Moment hierarchy for the transverse-field Ising ferromagnet on the stacked martini lattice, J = (−1, −1, −1, −1), h = 3

Spins 1/2 with Pauli matrices X, Y, Z sit on the infinite stacked martini lattice (identical layers directly above each other). Its 3D cell has four sites (A1 to A3, B), and B(0,−1,0) is B shifted by (0,−1,0) cells. Each cell's ten bonds form four symmetry classes:
class 1, J₁ = −1: A1–A2, A1–A3, A2–A3 (in a layer, making triangles)
class 2, J₂ = −1: A1–B(0,−1,0), A2–B(−1,0,0), A3–B (in a layer, making three-arm stars)
class 3, J₃ = −1: A1–A1(0,0,1), A2–A2(0,0,1), A3–A3(0,0,1) (between layers, making chains)
class 4, J₄ = −1: B–B(0,0,1) (between layers, making chains)
H = Σ J ZᵢZⱼ − h Σ Xᵢ counts each bond once, with h = 3. Bound the ground-state energy per site, e.

Bounds and proved ranges are rounded outwards (lower ends down, upper ends up), and a tiny safety margin can shift even round values. Gaps and percentages come from the printed numbers.

Let z₁, z₂, z₃, z₄ be the means of ⟨ZZ⟩ over each class and x(A), x(B) those of ⟨X⟩ over each letter's sites. Then e = −0.75 z₁ − 0.75 z₂ − 0.75 z₃ − 0.25 z₄ − 2.25 x(A) − 0.75 x(B). A site's X term anticommutes with its half of its bonds, of norm 2.5 at an A site and 2.5 at a B site. Their squares add, so e ≥ −(3/4)√(3² + 2.5²) − (1/4)√(3² + 2.5²) ≥ −3.9052.

Any state bounds e from above. These repeat a unit along the given cell vectors, perhaps with commuting or disjoint gates on top, so that interval arithmetic can evaluate them on the infinite lattice.
optimized unit | repeated by | e ≤
four unentangled spins | (1,0,0) (0,1,0) (0,0,1) | −3.4 + 10⁻⁶
four spins with 10 commuting gates exp(−iθSᶻSᶻ), one a bond, in local axes | (1,0,0) (0,1,0) (0,0,1) | −3.4208
one 16-site cluster | (1,0,0) (0,1,0) (0,0,4) | −3.4151
one 16-site cluster joined by four 4-site gates | (1,0,0) (0,1,0) (0,0,4) | −3.4211

The matrix ⟨P†Q⟩ over any list of operators is positive semidefinite in every state. A ground state averaged over symmetries keeps its energy, so entries can be equated under translations and 12 point operations, and many vanish or coincide by spin symmetries and time reversal. Optimizing over the remaining entries, or moments, is a semidefinite program, whose dual certificate is verified in interval arithmetic. Lists are centred on A1 and B, with 1 included, and reach is the sum of an operator's sites' distances from the centre, in bonds. For example, with A1, A2, B(0,−1,0), A1(0,0,1) as sites 0 to 3, the matrix's real part includes
P \ Q | Z₀ | Z₁ | Z₂ | Z₃ | iY₀
Z₀ | 1 | z₁ | z₂ | z₃ | x(A)
Z₁ | z₁ | 1 | ⟨Z₁Z₂⟩ | ⟨Z₁Z₃⟩ | 0
Z₂ | z₂ | ⟨Z₁Z₂⟩ | 1 | ⟨Z₂Z₃⟩ | 0
Z₃ | z₃ | ⟨Z₁Z₃⟩ | ⟨Z₂Z₃⟩ | 1 | 0
iY₀ | x(A) | 0 | 0 | 0 | 1

rung | operators added (how many at each centre) | moments | e ≥ | relative gap to −3.4211 | seconds
1 | X, Y, Z to reach 1 (18+18); H's own bond strings to reach 1 (5+5) | 44 | −3.5580 | 4.0% | <0.1
2 | X, Y, Z to reach 3 (126+138); H's own bond strings to reach 6 (68+78) | 667 | −3.4680 | 1.4% | 0.7
3 | other Pauli strings on bonds to reach 2 (48+40) | 1295 | −3.4413 | 0.59% | 2
4 | X, Y, Z to reach 4 (258+270); H's own bond strings to reach 8 (154+161); other Pauli strings on bonds to reach 4 (208+224) | 4332 | −3.4311 | 0.29% | 37

Starting from rung 3's −3.4413, each group of operators is either dropped or extended by one shell, and the extensions' gains were used to choose rung 4:
operators | e ≥ if dropped | next reach (how many) | moments | e ≥ if extended
X, Y, Z | −3.5091 | 4 (258+270) | 1971 | −3.4376
H's own bond strings | −3.4415 | 7 (142+152) | 1867 | −3.4409
other Pauli strings on bonds | −3.4680 | 3 (192+200) | 2540 | −3.4336
Dropping X, Y, Z costs most, 0.0678 or 336% of that rung's gap. Of the extensions that were run, that of other Pauli strings on bonds gains most, 0.0077 or 38% of that rung's gap.

Rung 4 raises the −3.9052 found by hand to −3.4311, with a separate certificate that isn't printed. So −3.4311 ≤ e ≤ −3.4211, which is 0.0211 to 0.0311 below the unentangled state's −3.4. Quantum Monte Carlo on 768 sites at temperature 1/10 gives an uncertified −3.4219 ± 0.0008. Minimizing and maximizing a mean under rung 3 and e ≤ −3.4211 bounds it too.
symmetry-averaged mean | rung 4, uncertified | best trial state | proved range
z₁ | 0.606 | 0.615 | 0.464 to 0.722
z₂ | 0.601 | 0.610 | 0.455 to 0.719
z₃ | 0.602 | 0.612 | not run
z₄ | 0.603 | 0.616 | not run
x(A) | 0.641 | 0.630 | not run
x(B) | 0.641 | 0.628 | 0.486 to 0.790
ZZ on A1–B(0,−1,1) (2 steps) | 0.580 | not run | 0.418 to 0.708
ZZ on A1–A2(0,0,1) (2 steps) | 0.582 | not run | 0.423 to 0.711
ZZ on A1–A3(0,−1,1) (3 steps) | 0.572 | not run | 0.389 to 0.708
ZZ on A1–B(0,0,1) (3 steps) | 0.574 | not run | not run
ZZ on A1–A2(1,0,1) (4 steps) | 0.570 | not run | not run

At other values of h, rung 3 and a state with commuting gates, its repeating unit and angles chosen afresh for each row, give these bounds, beside some of the rung's uncertified means:
h | e ≥ | e ≤ | relative gap | x(A) | x(B) | ZZ on A1–B(0,−1,1)
0 | −2.5001 | −2.4999 | 0.0080% | 0.00 | 0.00 | 1.00
1 | −2.6008 | −2.6002 | 0.023% | 0.20 | 0.20 | 0.96
2 | −2.9105 | −2.9027 | 0.27% | 0.42 | 0.42 | 0.83
4 | −4.2038 | −4.1693 | 0.83% | 0.87 | 0.88 | 0.21
5 | −5.1393 | −5.1249 | 0.28% | 0.96 | 0.97 | 0.05
7 | −7.0941 | −7.0898 | 0.061% | 0.99 | 0.99 | 0.02